Ising model on the triangular lattice, with J₁, J₃, J₅ and h

The infinite triangular lattice consists of the integer points (x, y), with metric R² = x² + xy + y². Each site has a spin σ = ±1, and H = Σ J σᵢσⱼ − Σ h σᵢ, counting each pair once, with couplings labelled by symmetry class.

class | R² | example | pairs per site
1 | 1 | (0,0) to (1,0) | 3
3 | 4 | (0,0) to (2,0) | 3
5 | 9 | (0,0) to (3,0) | 3

Bound the ground-state energy per site, E₀, for (J₁, J₃, J₅, h) = (4, −1, −1, 1), (4, −2, −1, 7), (20, 5, 3, 117), (10, 2, 3, 67) and (3, 1, 1, 9).

With spatial averages M = ⟨σ⟩ and C = ⟨σᵢσⱼ⟩, the energy per site is E = 3J₁C₁ + 3J₃C₃ + 3J₅C₅ − hM. An inequality that holds in every state of a small cluster can be averaged over all the cluster's symmetry images. That makes it a linear constraint on these moments in any configuration, periodic or not. Below, a, b, c, … are the values on a cluster's sites, in order, and brackets give the classes of their pairs. Each step adds a constraint that the last optimum violates, and minimizes E again. The steps were picked from a wider search, with the final certificate known.

For (4, −1, −1, 1), E = −M + 12C₁ − 3C₃ − 3C₅. Term by term, E ≥ −19 at the moments (M, C₁, C₃, C₅) = (1, −1, 1, 1).
On the pair a (0,0), b (1,0) [in class 1], L₁ = ⟨(1−a)(1−b)⟩ = 1 − 2M + C₁ ≥ 0. It was −2 at the last optimum; now linear programming gives E ≥ −18 at (0, −1, 1, 1).
On the equilateral triangle a (0,0), b (1,0), c (0,1) [all pairs in class 1], ⟨(a+b+c)²⟩ = 3 + 6C₁ ≥ 1, as the sum is odd, so L₂ = 1 + 3C₁ ≥ 0. It was −2; now E ≥ −31/3 at (1/3, −1/3, 1, 1).
On (0,0), (1,0), (3,0) [ab in class 1; bc in 3; ac in 5], (a+b−c)² ≥ 1 gives L₃ = 1 + C₁ − C₃ − C₅ ≥ 0. It was −4/3; now E ≥ −19/3 at (1/3, −1/3, 1, −1/3).
The certificate is E + 19/3 = (1/2)L₁ + (17/6)L₂ + 3L₃, in which no term is negative. From above, a search of periodic cells suggests σ = −1 only where x − y ≡ 0 mod 3 (3-site √3×√3 cell). Per cell 6 of 9, 6 of 9 and 0 of 9 pairs are antiparallel, and the moments are (1/3, −1/3, −1/3, 1), so E₀ = −19/3.
Relative to the ordering energy (a uniformly random configuration’s energy minus this one’s), 19/3, the gap went 200%, 184%, 63%, 0, and dropping one constraint reopens it to 11% (L₁), 89% (L₂) or 63% (L₃). The simpler choice of σ = −1 only where y ≡ 0 mod 2 (2-site cell) has moments (0, −1/3, 1, −1/3), so the certificate's nonzero term is L₁ = 2/3, and it lies (1/2)·(2/3) = 1/3 above the lower bound.

For (4, −2, −1, 7), E = −7M + 12C₁ − 6C₃ − 3C₅. With L₁ to L₃, E ≥ −34/3 at (1/3, −1/3, 1, −1/3).
On a (1,−1), b (0,0), c (1,0), d (2,0), e (0,1) [ab, ac, bc, be, cd, ce in 1; ad, ae, de in a further class 2, with R² = 3; bd in 3], ⟨(2a+3b+2c−d+2e−3)²⟩ = 31 − 48M + 48C₁ − 6C₃ ≥ 1, so L₄ = 5 − 8M + 8C₁ − C₃ ≥ 0. It was −4/3; now E ≥ −61/6 at (1/6, −1/3, 1, −1/3).
On the sites of L₄, ⟨(2a+3b+2c−d+2e−1)²⟩ = 23 − 16M + 48C₁ − 6C₃ ≥ 1, so L₅ = 11 − 8M + 24C₁ − 3C₃ ≥ 0. It was −4/3; now E ≥ −10 at (1/4, −1/4, 1, −1/4).
On a (0,0), b (1,0), c (2,0), d (0,1), e (1,1), add these lines, whose means follow the arrows:
  −(a + c) − 2(b + d + e) → −8M
  2(ad + bd + be + ce + de) + ab + bc → 12C₁
  −2ac → −2C₃
Over 2⁵ states the least sum is −6, so L₆ = 3 − 4M + 6C₁ − C₃ ≥ 0. It was −1/2; now E ≥ −19/2 at (1/2, 0, 1, 0).
The certificate is E + 19/2 = (3/4)L₁ + 3L₃ + (11/8)L₆ + (13/8)(1 − C₃). Take σ = −1 only at (0,0), with periods (2,0), (0,2) (4-site 2×2 cell). Per cell 6 of 12, 0 of 12 and 6 of 12 pairs are antiparallel, which matches the optimum, so E₀ = −19/2.
Relative to the ordering energy, 19/2, the gap went 19%, 7.0%, 5.3%, 0, and dropping one constraint reopens it to 37% (L₃) or 5.3% (L₆). Dropping just L₁ costs nothing. For general couplings the multipliers are (3h − 6J₁ − 6J₅)/4 on L₁, −3J₅ on L₃, (6J₁ + 6J₅ − h)/8 on L₆ and (18J₅ + h − 6J₁ − 24J₃)/8 on (1 − C₃). Varying h alone, the proof holds for 6 ≤ h ≤ 18. Below 6 the structure is beaten by σ = −1 only where y ≡ 0 mod 2 (2-site cell), with moments (0, −1/3, 1, −1/3). Above 18 it is beaten by σ = +1 everywhere, with moments (1, 1, 1, 1).

For (20, 5, 3, 117), E = −117M + 60C₁ + 15C₃ + 9C₅. With L₁ to L₆, E ≥ −83 at (1/3, −1/3, −1, −1).
On (0,0), (2,0), (0,2) [all pairs in class 3], (a+b+c)² ≥ 1 gives L₇ = 1 + 3C₃ ≥ 0. It was −2; now E ≥ −73 at (1/3, −1/3, −1/3, −1).
On (0,0), (3,0), (0,3) [all pairs in class 5], (a+b+c)² ≥ 1 gives L₈ = 1 + 3C₅ ≥ 0. It was −2; now E ≥ −67 at (1/3, −1/3, −1/3, −1/3).
On a (−1,0), b (0,0), c (1,0), d (2,0), e (0,1), f (1,1), g (0,2), add:
  −6(b + c + d + e + f + g) → −36M
  2(bc + be + cd + ce + cf + df + ef + eg + fg) → 18C₁
  2(bd + bg + dg) → 6C₃
  3ad → 3C₅
  2(bf + cg) − de − 3ae → 0, in class 2
Over 2⁷ states the least sum is −17, so L₉ = 17 − 36M + 18C₁ + 6C₃ + 3C₅ ≥ 0. It was −4; now E ≥ −227/4 at (5/12, −1/6, 1/3, −1/3).
On a (0,0), b (1,0), c (2,0), d (3,0), e (0,1), f (1,1), g (0,3), add:
  −2(d + g) − 4f − 6(b + c + e) − 8a → −34M
  3(ab + ae + bc + be + bf + cf + ef) → 21C₁
  3ac → 3C₃
  2(ad + ag + dg) → 6C₅
  3ce + af − 2(df + fg) → 0, in class 2
Over 2⁷ states the least sum is −16, so L₁₀ = 16 − 34M + 21C₁ + 3C₃ + 6C₅ ≥ 0. It was −8/3; now E ≥ −447/8 at (3/8, −1/4, 0, 1/3).
On a (0,0), b (1,0), c (2,0), d (3,0), e (0,1), f (1,1), g (2,1), add:
  −2(a + d + e + f + g) − 3(b + c) → −16M
  2bc + ab + ae + be + bf + cd + cf + cg + dg + ef + fg → 12C₁
  ac + bd → 2C₃
  2ad → 2C₅
  bg + ce − (af + df) → 0, in class 2
Over 2⁷ states the least sum is −8, so L₁₁ = 4 − 8M + 6C₁ + C₃ + C₅ ≥ 0. It was −1/6; now E ≥ −391/7 at (3/7, −1/7, 1/21, 5/21).
The certificate is E + 391/7 = (303/28)L₁ + (65/28)L₉ + (9/28)L₁₀ + (3/28)L₁₁. Take σ = −1 only where x − y ≡ 0, 3 mod 7 (7-site cell). Per cell 12 of 21, 10 of 21 and 8 of 21 pairs are antiparallel, which matches the optimum, so E₀ = −391/7.
Relative to the ordering energy, 391/7, the gap went 49%, 31%, 20%, 1.6%, 0.032%, 0, and dropping one constraint reopens it to 6.5% (L₁), 16% (L₉), 1.2% (L₁₀) or 0.032% (L₁₁). As M = 3/7 − (15/28)L₁ − (1/28)L₉ − (1/28)L₁₀ + (9/28)L₁₁, any configuration within ε of E₀ has 3/7 − (1/9)ε ≤ M ≤ 3/7 + 3ε.

For (10, 2, 3, 67), E = −67M + 30C₁ + 6C₃ + 9C₅. With L₁ to L₁₁, E ≥ −38 at (1, 1, 1/3, −1/3).
On (0,0), (3,0) [in class 5], L₁₂ = ⟨(1−a)(1−b)⟩ = 1 − 2M + C₅ ≥ 0. It was −4/3; now E ≥ −550/17 at (9/17, 1/17, 7/51, 1/17).
On a (0,0), b (1,0), c (2,0), d (3,0), e (0,1), f (1,1), g (0,2), k (0,3), add:
  −(d + k) − 2f − 3(b + c + e + g) − 4a → −20M
  ab + ae + bc + be + bf + cf + ef + eg + fg → 9C₁
  ac + ag + cg → 3C₃
  ad + ak + dk → 3C₅
  bg + ce − (df + fk) → 0, in class 2
Over 2⁸ states the least sum is −9, so L₁₃ = 9 − 20M + 9C₁ + 3C₃ + 3C₅ ≥ 0. It was −8/17; now E ≥ −63/2 at (1/2, 0, 1/3, 0).
The certificate is E + 63/2 = (39/4)L₁ + (3/16)L₁₀ + (39/16)L₁₂ + (29/16)L₁₃. Take σ = −1 only where x − y ≡ 0 mod 4 (4-site cell). Per cell 6 of 12, 4 of 12 and 6 of 12 pairs are antiparallel, which matches the optimum, so E₀ = −63/2.
Relative to the ordering energy, 63/2, the gap went 21%, 2.7%, 0, and dropping one constraint reopens it to 7.9% (L₁), 0.68% (L₁₀), 7.9% (L₁₂) or 2.7% (L₁₃). For general couplings the multipliers are (3h − 6J₁ − 24J₃ − 18J₅)/4 on L₁, (6J₁ − 4J₃ + 6J₅ − h)/16 on L₁₀, (30J₅ + 3h − 18J₁ − 36J₃)/16 on L₁₂ and (20J₃ + h − 6J₁ − 6J₅)/16 on L₁₃. Varying h alone, the proof holds for 54 ≤ h ≤ 70. Below 54 the structure is beaten by σ = −1 only where x − y ≡ 0, 3 mod 7 (7-site cell), with moments (3/7, −1/7, 1/21, 5/21). Above 70 it is beaten by σ = −1 only where x − y ≡ 0 mod 5 (5-site cell), with moments (3/5, 1/5, 1/5, 1/5).

For (3, 1, 1, 9), E = −9M + 9C₁ + 3C₃ + 3C₅. With L₁ to L₁₃, E ≥ −13/2 at (1/6, −1/3, −1/3, −1/3).
On the straight row a (−1,0), b (0,0), c (1,0), d (2,0) [ab, bc, cd in 1; ac, bd in 3; ad in 5], ⟨(a+b+c+d−1)²⟩ = 5 − 8M + 6C₁ + 4C₃ + 2C₅ ≥ 1, so L₁₄ = 2 − 4M + 3C₁ + 2C₃ + C₅ ≥ 0. It was −2/3; now E ≥ −79/14 at (3/14, −1/3, 2/21, −1/3).
On the rhombus a (0,0), b (1,0), c (0,1), d (1,1) [ab, ac, bc, bd, cd in 1; ad in 2], ⟨(a+b+c+d−1)²⟩ = 5 − 8M + 10C₁ + 2C₂ ≥ 1, so 2 − 4M + 5C₁ + C₂ ≥ 0. On the centred triangle a (0,0), b (3,0), c (1,1), d (0,3) [ac, bc, cd in 2; ab, ad, bd in 5], ⟨(a+b−c+d−1)²⟩ = 5 − 4M + 6C₅ − 6C₂ ≥ 1, so 2 − 2M + 3C₅ − 3C₂ ≥ 0. Adding these two with weights 3 and 1 cancels C₂ and leaves L₁₅ = 8 − 14M + 15C₁ + 3C₅ ≥ 0. It was −1; now E ≥ −38/7 at (1/7, −1/3, −1/21, −1/3).
On the sites of L₁₃, add:
  −(b + c + d + e + g + k) − 2a → −8M
  ab + ae + bc + be + bf + cf + ef + eg + fg → 9C₁
  ac + ag + cg → 3C₃
  ad + ak + dk → 3C₅
  bg + ce − (df + fk) → 0, in class 2
Over 2⁸ states the least sum is −5, so L₁₆ = 5 − 8M + 9C₁ + 3C₃ + 3C₅ ≥ 0. It was −2/7; now E ≥ −58/11 at (3/11, −7/33, 1/33, −1/3).
On a (1,−1), b (2,−1), c (0,0), d (1,0), e (2,0), f (0,1), g (1,1), k (2,1), l (−2,2), m (0,2), o (1,2), add:
  −2(b + c + k + m) − 4(d + e + g + l) − 6(a + o) → −36M
  2(de + df + dg + eg + fg) + ab + ac + ad + bd + be + cd + cf + ek + fm + gk + gm + go + ko + mo → 24C₁
  ag + bf + ce + do + em + fk → 6C₃
  4(al + ao + lo) → 12C₅
  2ef + ae + bc + bg + cg + dk + dm + eo + km − 3(af + fo) − 4fl → 0, in class 2
Over 2¹¹ states the least sum is −18, so L₁₇ = 3 − 6M + 4C₁ + C₃ + 2C₅ ≥ 0. It was −4/33; now E ≥ −21/4 at (1/4, −1/4, 0, −1/4).
The certificate is E + 21/4 = (3/8)L₁₄ + (1/16)L₁₅ + (11/16)L₁₆ + (3/16)L₁₇. Take σ = −1 only at (0,0), (3,0), (1,1), (0,2), (2,2), (2,3), with periods (4,0), (0,4) (16-site 4×4 cell). Per cell 30 of 48, 24 of 48 and 30 of 48 pairs are antiparallel, which matches the optimum, so E₀ = −21/4.
Relative to the ordering energy, 21/4, the gap went 24%, 7.5%, 3.4%, 0.43%, 0, and dropping one constraint reopens it to 1.6% (L₁₄), 0.57% (L₁₅), 3.4% (L₁₆) or 0.43% (L₁₇). The simpler choice of σ = −1 only where x − y ≡ 0, 2 mod 5 (5-site cell) has moments (1/5, −1/3, −1/15, −1/15), so the certificate's nonzero term is L₁₇ = 4/15, and it lies (3/16)·(4/15) = 1/20 above the lower bound.

The searches whose results were kept took 1 s.